Nucleation of superconductivity at a surface in a uniform magnetic field

The linearized Ginzburg–Landau operator H = −∂²/∂x² + (−i∂/∂y − A(x))² + V(x) acts in the continuum half-plane, with ∂ψ/∂x = 0 at x = 0. The field B = A′ is 1 for 0 < x < 0.5 and 1 for x > 0.5, and A(0) = 0. V is 0.5 for 0 < x < 0.5, and otherwise 0. Enclose E, the bottom of the spectrum.

Bounds are rounded outwards (lower ones down, upper ones up), and the least values of G and the parabolas' minima are rounded down. Gaps come from the printed numbers.

Here A = x and x in turn. For ψ = e^(iky)f(x), the potential for f is (A − k)² + V, with lowest level E(k).

From above, take f = 12 − x − x² on 0 < x < 3, and 0 elsewhere.
x | ∫f² | ∫f′² | ∫Af² | ∫A²f²
0 to 0.5 | 16339/240 | 7/6 | 31979/1920 | 73753/13440
0.5 to 3 | 6625/48 | 335/6 | 64625/384 | 650875/2688
The best k is ⟨A⟩ ≈ 0.8974, with energy 0.2766 + 1.2015 − 0.8053 + 0.1652 (the last from V), so E ≤ 0.838.

At k = 0.9, for any continuous F, expanding ∫(f′ + Ff)² ≥ 0 bounds E(k) by the least of G = F′ − F² + (A − 0.9)² + V.
x | F | G | least
0 to 0.25 | −0.24x | 1.07 − 1.8x + 0.9424x² | 0.678
0.25 to 0.5 | −0.07 + 0.04x | 1.3451 − 1.7944x + 0.9984x² | 0.697
0.5 to 0.75 | −0.39 + 0.68x | 1.3379 − 1.2696x + 0.5376x² | 0.688
0.75 to 1 | −0.45 + 0.76x | 1.3675 − 1.116x + 0.4224x² | 0.673
1 to 1.25 | −0.53 + 0.84x | 1.3691 − 0.9096x + 0.2944x² | 0.692
1.25 to 1.5 | −0.58 + 0.88x | 1.3536 − 0.7792x + 0.2256x² | 0.692
1.5 to 1.75 | −0.58 + 0.88x | 1.3536 − 0.7792x + 0.2256x² | 0.680
1.75 to 2 | −0.58 + 0.88x | 1.3536 − 0.7792x + 0.2256x² | 0.680
above 2 | −0.62 + 0.9x | 1.3256 − 0.684x + 0.19x² | 0.717
The boundary term has the right sign, as F(0) = 0 ≥ 0, so E(0.9) ≥ 0.673, against an uncertified estimate of 0.759.

Outside −2.5 ≤ k ≤ 3, |A − k| ≥ 2.5 for 0 ≤ x ≤ 0.5. Any zero of A − k then has 2.5 magnetic lengths of uniform field on each side. Cut out with Neumann ends, that oscillator starts above 0.98|B|, and the potential is higher everywhere else, so E(k) ≥ 0.98. In between, E(k) − k² is a minimum of functions linear in k, so it's concave and lies above its chords. Fine step potentials bound E(k) at each node:
k | E(k) ≥ | parabola below E back to the last node (rounded) | its minimum
−2.5 | 9.823 | – | –
0.3 | 0.961 | k² − 0.9650k + 1.1605 | 0.961 at 0.3
0.8 | 0.763 | k² − 1.4960k + 1.3198 | 0.760 at 0.75
0.9 | 0.759 | k² − 1.7400k + 1.5150 | 0.758 at 0.87
1 | 0.764 | k² − 1.8500k + 1.6140 | 0.758 at 0.93
1.3 | 0.819 | k² − 2.1167k + 1.8807 | 0.760 at 1.06
1.9 | 0.954 | k² − 2.9750k + 2.9965 | 0.783 at 1.49
2.4 | 0.993 | k² − 4.2220k + 5.3658 | 0.909 at 2.11
3 | 0.999 | k² − 5.3900k + 8.1690 | 0.905 at 2.70
The weakest stretch, 0.8 to 0.9, gives E ≥ 0.758.

Finite elements at k = 0.892 give E ≤ 0.759492. Adding nodes where the bound is weakest, with each E(k) bounded to five places:
nodes | weakest k | lower | gap/max abs(B) | seconds
2 | 1.05 | −2.8 | 3.6 | 0.4
4 | 0.54 | 0.55 | 0.21 | 0.6
7 | 0.79 | 0.720 | 0.039 | 1
11 | 0.89 | 0.75931 | 1.8e-4 | 2
12 | 0.89 | 0.759407 | 8.5e-5 | 2
With 12 nodes, the parabolas stay above the unrounded upper bound outside [0.87, 0.92], so any minimizing k lies there.

At k = 0.892, ⟨x⟩ ≈ 0.89, ⟨(A − k)²⟩ ≈ 0.344 and E″ ≈ 0.93, and the regions hold 0.2996 and 0.7004 of the state (uncertified). The band dips at least 0.240 below the bulk Landau level 1. The commutator bound H ≥ B + V ≥ 1 is false here, as it omits a boundary term.